Which solvable potential comes closest to the sech well?

In the continuum in three dimensions, H = −∇² + V(r) (ħ = 1, mass ½), with V(r) = −120 sech(r). With n radial nodes, bound the levels (n = 1, ℓ = 2), (n = 2, ℓ = 1), (n = 3, ℓ = 0) and (n = 2, ℓ = 3) by pointwise comparison with solvable potentials. Errors, in brackets, are relative to the binding energy.

Bounds are rounded outwards (lower ones down, upper ones up). Errors and the gap come from the printed numbers.

Let U be V plus the centrifugal term. If U − W ≥ c everywhere, min–max puts each level above c plus W's level, and U − W ≤ c puts it below. Each c is proved in interval arithmetic, for rounded parameters. Only some of the forms tried are listed. On each side the last is the best, leaving aside any that barely improves on a simpler one. Errors are measured from the middle of the node count's interval.

For n = 1, ℓ = 2, U = −120 sech(r) + 6/r², and a validated node count gives −51.564 < E < −51.563.
- The Coulomb form, W = s(s − 1)/r² − b/r, has the level −b²/(2n + 2s)². With s = 3 and b = 39.5: W = 6/r² − 39.5/r and U − W ≥ −40.37, tightest at r ≈ 0.81. Adding −(39.5/8)² ≈ −24.38 gives E ≥ −64.8 (26%).
- The Pöschl–Teller form, W = α²s(s − 1)/sinh²(αr) − α²b(b + 1) sech²(αr), has the level −α²(b − s − 2n)² if b > s + 2n. With α = 0.74, s = 2.99 and b = 13.4: W = 3.25827476/sinh²(0.74r) − 105.664896 sech²(0.74r) and U − W ≥ −12.968, tightest at r ≈ 1.2. Adding −(0.74·8.41)² ≈ −38.731 gives E ≥ −51.70 (0.26%).
- From below, the search found no gain from moving s away from 3 in the Coulomb form.
- The oscillator form, W = s(s − 1)/r² + b²r², has the level b(4n + 2s + 1). With s = 3 and b = 5.44: W = 6/r² + 29.5936r² and U − W ≤ −107.36, tightest at r ≈ 1.0. Adding 5.44·11 ≈ 59.84 gives E ≤ −47.5 (7.9%).
- Pöschl–Teller, with α = 0.66, s = 3 and b = 15.9: W = 2.6136/sinh²(0.66r) − 117.050076 sech²(0.66r) and U − W ≤ 0.936, tightest at r ≈ 0.97. Adding −(0.66·10.9)² ≈ −51.754 gives E ≤ −50.81 (1.5%).
- From above, the search found no gain from moving s away from 3 in the oscillator form.
The gap is 1.7%. This is how far the two best curves lie from U:
r | 0.32 | 0.5 | 1.1 | 1.4 | 1.6
probability inside r | 2% | 15% | 51% | 88% | 97%
Pöschl–Teller, below | 0.38 | 0.23 | 0.02 | 0.08 | 0.37
Pöschl–Teller, above | 2.20 | 1.33 | 0.10 | 0.93 | 1.71

For n = 2, ℓ = 1, U = −120 sech(r) + 2/r², and a validated node count gives −43.428 < E < −43.427.
- Coulomb, with s = 2 and b = 39.3: W = 2/r² − 39.3/r and U − W ≥ −40.61, tightest at r ≈ 0.81. Adding −(39.3/8)² ≈ −24.13 gives E ≥ −64.8 (49%).
- Pöschl–Teller, with α = 0.73, s = 1.99 and b = 13.7: W = 1.04986629/sinh²(0.73r) − 107.320731 sech²(0.73r) and U − W ≥ −11.918, tightest at r ≈ 1.3. Adding −(0.73·7.71)² ≈ −31.678 gives E ≥ −43.60 (0.40%).
- Oscillator, with s = 2 and b = 4.99: W = 2/r² + 24.9001r² and U − W ≤ −101.99, tightest at r ≈ 1.1. Adding 4.99·13 ≈ 64.87 gives E ≤ −37.1 (15%).
- Pöschl–Teller, with α = 0.66, s = 2 and b = 15.9: W = 0.8712/sinh²(0.66r) − 117.050076 sech²(0.66r) and U − W ≤ 0.4, tightest at r ≈ 0.98. Adding −(0.66·9.9)² ≈ −42.69 gives E ≤ −42.2 (2.8%).

For n = 3, ℓ = 0, U = −120 sech(r), and a validated node count gives −35.884 < E < −35.883.
- Pöschl–Teller, with α = 0.71, s = 0.99 and b = 14.3: W = −0.00499059/sinh²(0.71r) − 110.292039 sech²(0.71r) and U − W ≥ −9.307, tightest at r ≈ 0.23. Adding −(0.71·7.31)² ≈ −26.937 gives E ≥ −36.25 (1.0%).
- Oscillator, with s = 1 and b = 4.52: W = 20.4304r² and U − W ≤ −95.4, tightest at r ≈ 1.3. Adding 4.52·15 ≈ 67.80 gives E ≤ −27.6 (23%).
- Pöschl–Teller, with α = 0.65, s = 1 and b = 16.1: W = −116.318475 sech²(0.65r) and U − W ≤ 0.58, tightest at r ≈ 1.1. Adding −(0.65·9.1)² ≈ −34.99 gives E ≤ −34.4 (4.1%).

For n = 2, ℓ = 3, U = −120 sech(r) + 12/r², and a validated node count gives −27.298 < E < −27.297.
- Coulomb, with s = 4 and b = 67.4: W = 12/r² − 67.4/r and U − W ≥ −10.67, tightest at r ≈ 1.1. Adding −(67.4/12)² ≈ −31.55 gives E ≥ −42.3 (55%).
- Pöschl–Teller, with α = 0.7, s = 3.96 and b = 14.4: W = 5.743584/sinh²(0.7r) − 108.6624 sech²(0.7r) and U − W ≥ −7.158, tightest at r ≈ 1.7. Adding −(0.7·6.44)² ≈ −20.3221 gives E ≥ −27.49 (0.71%).
- Kratzer, with s = 8.38 and b = 165: W = 61.8444/r² − 165/r and U − W ≤ 38.72, tightest at r ≈ 0.77 and 2.4. Adding −(165/20.76)² ≈ −63.17 gives E ≤ −24.4 (11%).
- Pöschl–Teller, with α = 0.64, s = 4 and b = 16: W = 4.9152/sinh²(0.64r) − 111.4112 sech²(0.64r) and U − W ≤ 0.21, tightest at r ≈ 1.3 and 8.5. Adding −(0.64·8)² ≈ −26.21 gives E ≤ −26.0 (4.8%).

By these comparisons, the step from (n = 1, ℓ = 2) up to (n = 2, ℓ = 1) is between 7.2 and 9.5, which proves their order.